Free energy of a lattice gas with plaquette interactions

Each site of the infinite square lattice is empty (0) or occupied (1). Every 2×2 block has Boltzmann weight 2 with no particle or one particle; 1 with just an adjacent pair, just a diagonal pair, three particles or four particles. Bound κ = lim Z^(1/N), where Z sums these weights on a rectangle of N sites with free boundaries. The free energy per site is −kT ln κ.

Bounds are rounded outwards (lower ones down, upper ones up). Gaps and percentages come from the printed numbers.

Let λₙ and μₙ be the growth factors of Z per row on an open strip and on a cylinder, with rows of n sites. Building Z column by column instead uses a matrix S that is symmetric, because the weights are mirror symmetric. Rayleigh's principle for S, with half of a strip as trial vector, gives κ^(n−m) ≥ λₙ/λₘ for odd m < n, and tr Sⁿ gives κⁿ ≤ μₙ for even n (Calkin–Wilf).

Each growth factor is the top eigenvalue of a transfer matrix T. Rows equivalent under spatial symmetry form one class, as do those joined by a slash, which continue alike. Entry (i, j) sums the weights of all rows of class j that can follow one of class i.

Strip of 1, on 0, 1: T = [1 1; 1 1], so λ₁ = 2.
Strip of 2, on 00, 01, 11: T = [2 4 1; 2 2 1; 1 2 1] has the characteristic factor x³ − 5x² − 3x + 2, so λ₂ ≈ 5.4808.
Cylinder of 2, joined both ways round, on 00, 01, 11: T = [4 8 1; 4 2 1; 1 2 1] has the characteristic factor x³ − 7x² − 21x + 18, so μ₂ ≈ 9.0920.
Strip of 3, on 000, 001, 010/101, 011, 111: T = [4 8 8 4 1; 4 6 4 3 1; 4 4 2 2 1; 2 3 2 2 1; 1 2 2 2 1] maps (48, 36, 27, 19, 14) to (786, 587, 442, 310, 226), so 226/14 ≤ λ₃ ≤ 786/48. Numerically, λ₃ ≈ 16.337.
Cylinder of 3, on 000, 001, 011, 111: T = [8 24 12 1; 8 10 5 1; 4 5 3 1; 1 3 3 1] maps (13, 8, 4, 2) to (346, 206, 106, 51), so 51/2 ≤ μ₃ ≤ 346/13. Numerically, μ₃ ≈ 26.195.
Strip of 4, on 0000, 0001, 0010, 0011, 0101, 0110, 0111, 1001, 1011, 1111: T = [8 16 16 8 16 4 4 8 8 1; 8 12 12 8 8 2 3 4 6 1; 8 12 6 4 4 2 3 4 3 1; 4 8 4 3 4 2 3 4 3 1; 8 8 4 4 2 1 2 2 2 1; 4 4 4 4 2 1 2 1 2 1; 2 3 3 3 2 1 2 1 2 1; 8 8 8 8 4 1 2 2 4 1; 4 6 3 3 2 1 2 2 2 1; 1 2 2 2 2 1 2 1 2 1] maps (39, 29, 23, 16, 17, 11, 8, 22, 12, 6) to (1898, 1412, 1106, 772, 835, 541, 395, 1049, 582, 288), so 1049/22 ≤ λ₄ ≤ 395/8. Numerically, λ₄ ≈ 48.526.
Cylinder of 4, on 0000, 0001, 0011, 0101, 0111, 1111: T = [16 64 32 32 16 1; 16 36 16 8 9 1; 8 16 11 4 6 1; 16 16 8 2 4 1; 4 9 6 2 4 1; 1 4 4 2 4 1] maps (285, 170, 85, 107, 46, 22) to (22342, 13332, 6661, 8380, 3600, 1725), so 3600/46 ≤ μ₄ ≤ 13332/170. Numerically, μ₄ ≈ 78.393.

Each eigenvalue lies between a Rayleigh quotient and the largest ratio (Tv)ᵢ/vᵢ of a positive vector (Collatz–Wielandt), and what follows uses those enclosures unrounded, or the exact values. The table skips some odd n, takes the best m, and gives the least gap so far in ln κ over the estimated entropy, Δ ≈ 0.534 per site.
n | m | κ ≥ | κ ≤ | gap/Δ | time
2 | 1 | 2.7403 | 3.0153 | 18% | <0.01 s
3 | 1 | 2.8580 | – | 10% | <0.01 s
4 | 3 | 2.9702 | 2.9756 | 0.34% | <0.01 s
5 | 3 | 2.9729 | – | 0.17% | <0.01 s
6 | 5 | 2.97460 | 2.97484 | 0.015% | <0.01 s
8 | 7 | 2.974801 | 2.974813 | 0.00076% | <0.01 s
10 | 9 | 2.97481161 | 2.97481220 | 3.7×10⁻⁵% | 0.01 s
12 | 11 | 2.974812138 | 2.974812169 | 2.0×10⁻⁶% | 0.04 s
13 | 11 | 2.974812155 | – | 8.8×10⁻⁷% | 0.03 s

Parity matters here: λ₃/λ₂ = 2.9808 exceeds κ and μ₃^(1/3) = 2.9699 is below κ. In ln κ, the row n = 4 lies 0.29% of Δ below the best lower bound and 0.050% above the best upper one, whereas the naive λ₄^(1/4) = 2.639 lies 22% below the lower.

Altogether 2.974812155 ≤ κ ≤ 2.974812169, so 1.0901808958 ≤ ln κ ≤ 1.0901809006. Averaging each interaction independently, like Pauling, gives κ ≈ 2 × 21/16 = 2.6250, whose logarithm lies 23% of Δ below the lower bound.